Order of two Bloch levels at Γ in a square lattice with plane group p4gm

A particle in the infinite continuum has H = −∇² + V, with

V = −4 C₁
C₁ = sin 2x sin y − sin x sin 2y

Lengths are in units of a/2π and energies of (2πħ/a)²/2m, for a square of side a. Reciprocal vectors G = (h, j) have integer entries, and |G|² = h² + j².

At Bloch vector k = (0, 0), sector A is odd under (x, y) → (−x + π, y + π) and (−y + π, −x + π). Sector B is even under (x + π, −y + π), and odd under (−x + π, y + π). Bound their lowest levels, E_A and E_B, and Δ = E_B − E_A.

Bounds are rounded outwards (lower ones down, upper ones up). Percentages and bounds on Δ come from the printed numbers.

Term by term V ≥ −(4×2) = −8, and subdividing the cell proves V ≥ v = −6.16.

Sector A has symmetrized waves of kinetic energy 1, 5, 9, …, of which eight are needed.

function | kinetic energy t | mean square
f₁ = cos x + cos y | 1 | 1
f₂ = cos 2x cos y + cos x cos 2y | 5 | 1/2
f₃ = sin 3x sin y − sin x sin 3y | 10 | 1/2
f₄ = cos 3x cos 2y + cos 2x cos 3y | 13 | 1/2
f₅ = cos 4x cos y + cos x cos 4y | 17 | 1/2
f₆ = cos 5x + cos 5y | 25 | 1
f₇ = cos 4x cos 3y + cos 3x cos 4y | 25 | 1/2
f₈ = cos 5x cos 2y + cos 2x cos 5y | 29 | 1/2

C₁f₁ = (1/2) f₃
Vf₁ = −2 f₃
C₁f₃ = (1/4) f₁ − (1/2) f₂ + (1/4) f₄ + (1/4) f₅ − (1/4) f₆ − (1/4) f₇ + (1/4) f₈
Vf₃ = −f₁ + 2 f₂ − f₄ − f₅ + f₆ + f₇ − f₈

So f₁ has energy θ = 1, and squared couplings (after normalization) w₃ = 2²/2 = 2. Orthogonal to f₁ and f₃, H ≥ t + v ≥ 5 − 6.16 = −1.16. So E = −1.55 is a lower bound if the Schur complement of H − E on f₁ and f₃ is nonnegative. Each other function lowers that by at most the product of its couplings over t + v − E, which leaves [[a, b], [b, c]], with
a = 2.55
c = 5.775 − 2/0.39 − 0.5/8.39 − 0.5/12.39 − 1.5/20.39 − 0.5/24.39 ≥ 0.452
b = −1
As a > 0 and ac ≥ b², E_A ≥ −1.55. From above, f₁ + u f₃ has energy (1 − 2 u + 5 u²)/(1 + 0.5 u²), and u = 0.22 gives E_A ≤ 0.79.

Sector B starts at t = 1, 2, 4, …, of which ten are needed.

function | t | mean square
g₁ = sin y | 1 | 1/2
g₂ = sin x cos y | 2 | 1/4
g₃ = sin 2x | 4 | 1/2
g₄ = cos 2x sin y | 5 | 1/4
g₅ = cos x sin 2y | 5 | 1/4
g₆ = sin 2x cos 2y | 8 | 1/4
g₇ = sin 3y | 9 | 1/2
g₈ = sin x cos 3y | 10 | 1/4
g₉ = cos 3x sin 2y | 13 | 1/4
g₁₀ = cos 2x sin 3y | 13 | 1/4

C₁g₁ = −(1/2) g₂ + (1/2) g₃ − (1/2) g₆ + (1/2) g₈
Vg₁ = 2 g₂ − 2 g₃ + 2 g₆ − 2 g₈
C₁g₂ = −(1/4) g₁ + (1/4) g₄ + (1/4) g₅ − (1/4) g₇ − (1/4) g₉ + (1/4) g₁₀
Vg₂ = g₁ − g₄ − g₅ + g₇ + g₉ − g₁₀

Here θ = 1, and w₂ = 2²/2 = 2, w₃ = 2² = 4, w₆ = 2²/2 = 2 and w₈ = 2²/2 = 2. Keeping g₁ and g₂, with E = −3.4 below 4 − 6.16:
a = 4.4 − 4/1.24 − 2/5.24 − 2/7.24 ≥ 0.516
c = 2.7 − 1/2.24 − 1/6.24 − 1/10.24 ≥ 1.995
b = 1
As a > 0 and ac ≥ b², E_B ≥ −3.4. From above, g₁ + u g₂ has energy (1 + 2 u + u²)/(1 + 0.5 u²), and u = −1 gives E_B ≤ 0.00.

So far −4.19 ≤ Δ ≤ 1.55, which leaves the order open. Now let P project on a sector's n functions of least kinetic energy, listed above or not. Ritz's upper bound ignores the rest. Schur's lower bound keeps the couplings to them, but lowers V to −6.16 among them. Aronszajn's lowers W = V + 6.16 ≥ 0 to WP(PWP)⁻¹PW, and also bounds the second level, which Temple's inequality needs.

sector | n | Ritz (upper) | Schur | Aronszajn | Temple | (upper − best lower)/splitting | time
A | 1 | 1.00 | −1.17 | −1.17 | no bound | 106% | 3 ms
A | 3 | 1.00 | 0.26 | 0.42 | 0.12 | 28% | 4 ms
A | 7 | 0.7545 | 0.7477 | 0.7482 | 0.7193 | 0.31% | 3 ms
A | 16 | 0.749382 | 0.749365 | 0.749365 | 0.749182 | 0.00083% | 4 ms
B | 1 | 1.00 | −4.72 | −4.23 | no bound | 256% | 3 ms
B | 3 | −0.62 | −2.49 | −1.98 | no bound | 67% | 2 ms
B | 7 | −0.98 | −1.53 | −1.43 | −2.31 | 22% | 4 ms
B | 17 | −1.2867 | −1.2951 | −1.2945 | −1.3448 | 0.38% | 3 ms
B | 40 | −1.2932454 | −1.2932542 | −1.2932540 | −1.2933885 | 0.00042% | 6 ms

Hence −2.0426360 ≤ Δ ≤ −2.0426104, and B is lower. Among all the levels at this k (uncertified), E_A is band 5 and E_B is shared by bands 3 and 4.

First-order perturbation theory gives Δ = 0, missing the splitting. Second order gives 1 − 2/9 ≈ 0.778 for A, which is provably too high, by about 1.4% of |Δ|. For B it gives 1 − 2/1 − 4/3 − 2/7 − 2/9 ≈ −2.841, which is provably too low, by about 76% of |Δ|.

Against E_A ≈ 0.74937 (from a more precise calculation), at n = 7 the Ritz value, 0.75442, is 0.00505 too high and the Schur bound, 0.74773, is 0.00164 too low. The omitted part of the state has mean kinetic energy 26 and mean potential −0.4 (uncertified), where the bound assumes −6.16. Giving every omitted function the least of their kinetic energies, 25, makes the Schur bound 0.74742, which multiplies its error by 1.2. Using the floor −8 instead makes the Schur bound 0.74698, which multiplies its error by 1.5.